A spin-3 Bose gas with collision energies 0, 1, 4, 8: bounds for all particle numbers

N bosons of spin f = 3 share one spatial mode, so each has 7 states. With n_F the number of pairs of total spin F = 0, 2, 4, 6,
H = n₂ + 4 n₄ + 8 n₆.
Bound the ground-state energy E_N for every N, and the energy per pair e = lim 2E_N/N².

Bounds are rounded outwards (lower ones down, upper ones up). Gaps and percentages come from the printed numbers.

The energy per pair is linear in the fractions x_F of pairs with each F, and any condensate bounds it from above. In one Zeeman state the x_F are squared Clebsch–Gordan coefficients, and the energies are about 8 for |3⟩, 6.182 for |2⟩, 4.961 for |1⟩ and 4.589 for |0⟩. The lowest has x = (1/7, 4/21, 18/77, 100/231). Among all superpositions of two Zeeman states, the following have the two lowest interior minima. The state √p |3⟩ + √(1 − p) |−3⟩ has 8 p² + 8 (1 − p)² + (499/231) p(1 − p), which is 4195/924 ≤ 4.541 at p = 1/2. The state √p |1⟩ + √(1 − p) |−1⟩ has (382/77) p² + (382/77) (1 − p)² + (641/77) p(1 − p), which is 1405/308 ≤ 4.562 at p = 1/2. A search over all 7 amplitudes finds nothing below the best of these, so e ≤ 4.541, with x ≈ (0.143, 0.298, 0.058, 0.501).

For k = 1, …, 6, the rank-k multipole's square, N + 2 Σ R_k(F) n_F with the 6j symbol R_k(F) = 7{3 3 F; 3 3 k}, isn't negative. So G_k = Σ R_k(F) x_F ≥ −1/(N − 1), which tends to 0. Minimizing over the x_F under such conditions bounds e from below. Start from e ≥ 0 at x₀ = 1, and each time impose the violated one that gains most.
1. G₁ = (−12 x₀ − 9 x₂ − 2 x₄ + 9 x₆)/12 is −1 there. Imposing G₁ ≥ 0 gives e ≥ 4.500, at x₂ = 1/2 and x₆ = 1/2. In its place, G₃ (which was −1.0) would give 0.857 and G₅ (which was −1.0) would give 0.705.
2. G₄ = (198 x₀ − 99 x₂ + 97 x₄ + 9 x₆)/198 is −5/22 there. Imposing G₄ ≥ 0 gives e ≥ 4.523, at x₀ = 1/7, x₂ = 1/3 and x₆ = 11/21.
All 6 now hold. As Σ x_F = 1,
x₂ + 4 x₄ + 8 x₆ = 95/21 + (162/35) G₁ + (11/105) G₄ + (53/270) x₄,
so for every N, (95/21) N(N − 1) − (71/15) N ≤ 2E_N ≤ (4195/924) N(N − 1).

Unrounded, the best condensate has G₁ = 0, G₂ ≈ 0.42, G₃ = 0, G₄ ≈ 0.045, G₅ = 0, G₆ ≈ 0.27. With its energy rounded up to 4.541, the excess of 0.018 over 4.523 comes from the certificate's terms (multiplier times value in the unrounded state), led by (53/270)·0.0584 for x₄ (64%) and (11/105)·0.0455 for G₄ (26%). The other 10% is rounding.

Any q of the bosons have at least the q-particle ground energy, so that energy per pair also bounds e. It can be taken for the plain H, or after subtracting the best multiples of the G_k.
q | levels | e ≥, plain | e ≥, with G_k | gap | time
2 | 4 | 0.000 | 4.523 | 2.8% | <1 ms
3 | 8 | 2.428 | 4.527 | 2.2% | 60 ms
4 | 18 | 2.992 | 4.529 | 1.9% | 0.1 s
6 | 58 | 3.607 | 4.532 | 1.4% | 0.2 s
8 | 151 | 3.874 | 4.534 | 1.1% | 0.3 s
12 | 676 | 4.116 | 4.536 | 0.78% | 1 s
Gaps are shares of 145/28 − 4.541, the gain over the mean pair energy. So 4.536 ≤ e ≤ 4.541, with the lower bound from the row q = 12, whose own certificate isn't printed. With the energy capped at that upper bound, the linear program proves that the optimal condensate has 0.100 ≤ x₀ and a spin per boson, √(12 G₁), of at most 0.22.

At finite N, the bounds on E_N are:
N | ≥ (same certificate) | ≥ (linear program at this N) | ≤ (diagonalization) | ≤ (condensate)
8 | 107.7 | 107.7 | 108.5 | 127.2
9 | 141.5 | 141.5 | 144.0 | 163.5
12 | 270.1 | 270.1 | 271.7 | 299.7
16 | 504.9 | 504.9 | 507.5 | 544.9
24 | 1191.7 | 1191.7 | 1197.1 | 1253.1